A one-dimensional complex A₄B with contact forces

The real line holds four bosons A of mass 1 and charge −1 and one particle B of mass 9 and charge 6. H = Σpᵢ²/2mᵢ + Σgᵢⱼδ(xᵢ − xⱼ) over ten pairs (ħ = 1), with the charges' products g(AA) = 1 and g(AB) = −6. Is A₄B stable, and where is the bottom E of its spectrum?

Decimal bounds, including those on the margin of stability, are rounded outwards (lower ones down, upper ones up). Percentages come from the printed bounds.

A pair of reduced mass μ has the cusp exp(−κ|x|), with κ = −μg: κ(AA) = −1 × 1/2 = −1/2 and κ(AB) = 6 × 9/10 = 27/5. So AB is bound at −½ × 27/5 × 6 = −81/5.

Hall–Post: the internal kinetic energy is the sum of the pairs' relative ones with weights (mᵢ + mⱼ)/13, and each weight divides that pair's energy. Dropping the AA repulsion leaves E ≥ −4 × (81/5)/(10/13) = −2106/25 = −84.2400.

Barta: E is at least the least Hψ/ψ of any positive ψ. The product ψ of the ten cusps cancels every δ, and decays in each gap at the rate a = Σκ of the pairs spanning it. With vᵢ = −∂ᵢ ln ψ/mᵢ, the three orderings up to reflection have
ordering | a | v | Hψ/ψ = −Σ½mv² | probability
AAAAB | 39/10, 44/5, 147/10, 108/5 | −39/10, −49/10, −59/10, −69/10, 12/5 | −1521/200 − 2401/200 − 3481/200 − 4761/200 − 648/25 = −4337/50 | 0.0896
AAABA | 39/10, 44/5, 147/10, 39/10 | −39/10, −49/10, −59/10, 6/5, 39/10 | −1521/200 − 2401/200 − 3481/200 − 162/25 − 1521/200 = −511/10 | 0.4961
AABAA | 39/10, 44/5, 44/5, 39/10 | −39/10, −49/10, 0, 49/10, 39/10 | −1521/200 − 2401/200 − 2401/200 − 1521/200 = −1961/50 | 0.4143
The least value, in AAAAB, proves E ≥ −4337/50 = −86.7400. The probabilities go as 1/Πa, halved for AABAA with no separate mirror image, and averaging with their unrounded values gives E ≤ −50851/1030 ≤ −49.3699.

The v need not be a gradient. Squaring ∂ᵢ + mᵢvᵢ proves E ≥ −max Σ½mv² whenever the separation speeds of two neighbours, before and after their exchange, add up to at least −2g: −2 for AA and 12 for AB. The optimum rounds to this, with v reversed and negated in mirror images.
ordering | v | Σ½mv²
AAAAB | −2.6, −3.6, −4.6, −5.6, 1.82 | 51.0258
AAABA | −3.56, −4.56, −5.56, 0.91, 5.49 | 50.9869
AABAA | −4.53, −5.53, 0, 5.53, 4.53 | 51.1018
In AAABA, for instance, AA has 2 × (−1) = −2, AB has 6.47 + 5.53 = 12 with AABAA and BA has 4.58 + 7.42 = 12 with AAAAB. Hence E ≥ −51.1018.

For an upper bound, let the rate in a gap depend freely on the two groups that it separates: a = 4.4 for A–A₃B, 19.8 for B–A₄, 9.3 for A₂–A₂B and 14.5 for AB–A₃.
ordering | probability | v | Σ½mv² | contacts Σga
AAAAB | 0.1110 | −4.4, −4.9, −5.2, −5.3, 2.2 | 71.03 | 4.4 + 9.3 + 14.5 − 118.8 = −90.6
AAABA | 0.4996 | −4.4, −4.9, −5.2, 101/90, 4.4 | 50.55 | 4.4 + 9.3 − 87 − 26.4 = −99.7
AABAA | 0.3894 | −4.4, −4.9, 0, 4.9, 4.4 | 43.37 | 4.4 − 55.8 − 55.8 + 4.4 = −102.8
The unrounded entries give E ≤ −49.8685, and sums of 3, 8 and 24 such functions, with identical particles told apart and then symmetrized, give −50.1748, −50.2467 and −50.2990 (14 s).

Against E ≤ −50.2990, relative gaps are 67% for Hall–Post, 72% for Barta and 1.5% for the unrounded v, whose bound is −51.0322 (10 ms). Dropping the AA repulsion lowers that to −65.249. Uncertified, the optimum's multipliers (and the trial state) give probability 0.496 (0.500) to AAABA, 0.338 (0.369) to AABAA and 0.166 (0.131) to AAAAB, while ⟨δ⟩ is 2.02 (2.16) for AA and 4.76 (4.74) for AB.

The same bound on the fragments gives thresholds of at least −41.5000 for A + A₃B, at least −29.9625 for A₂ + A₂B, −81/5 for AB + A₃ and 0 for B + A₄. So A₄B is stable, by at least 8.7990, or about 17% of |E|.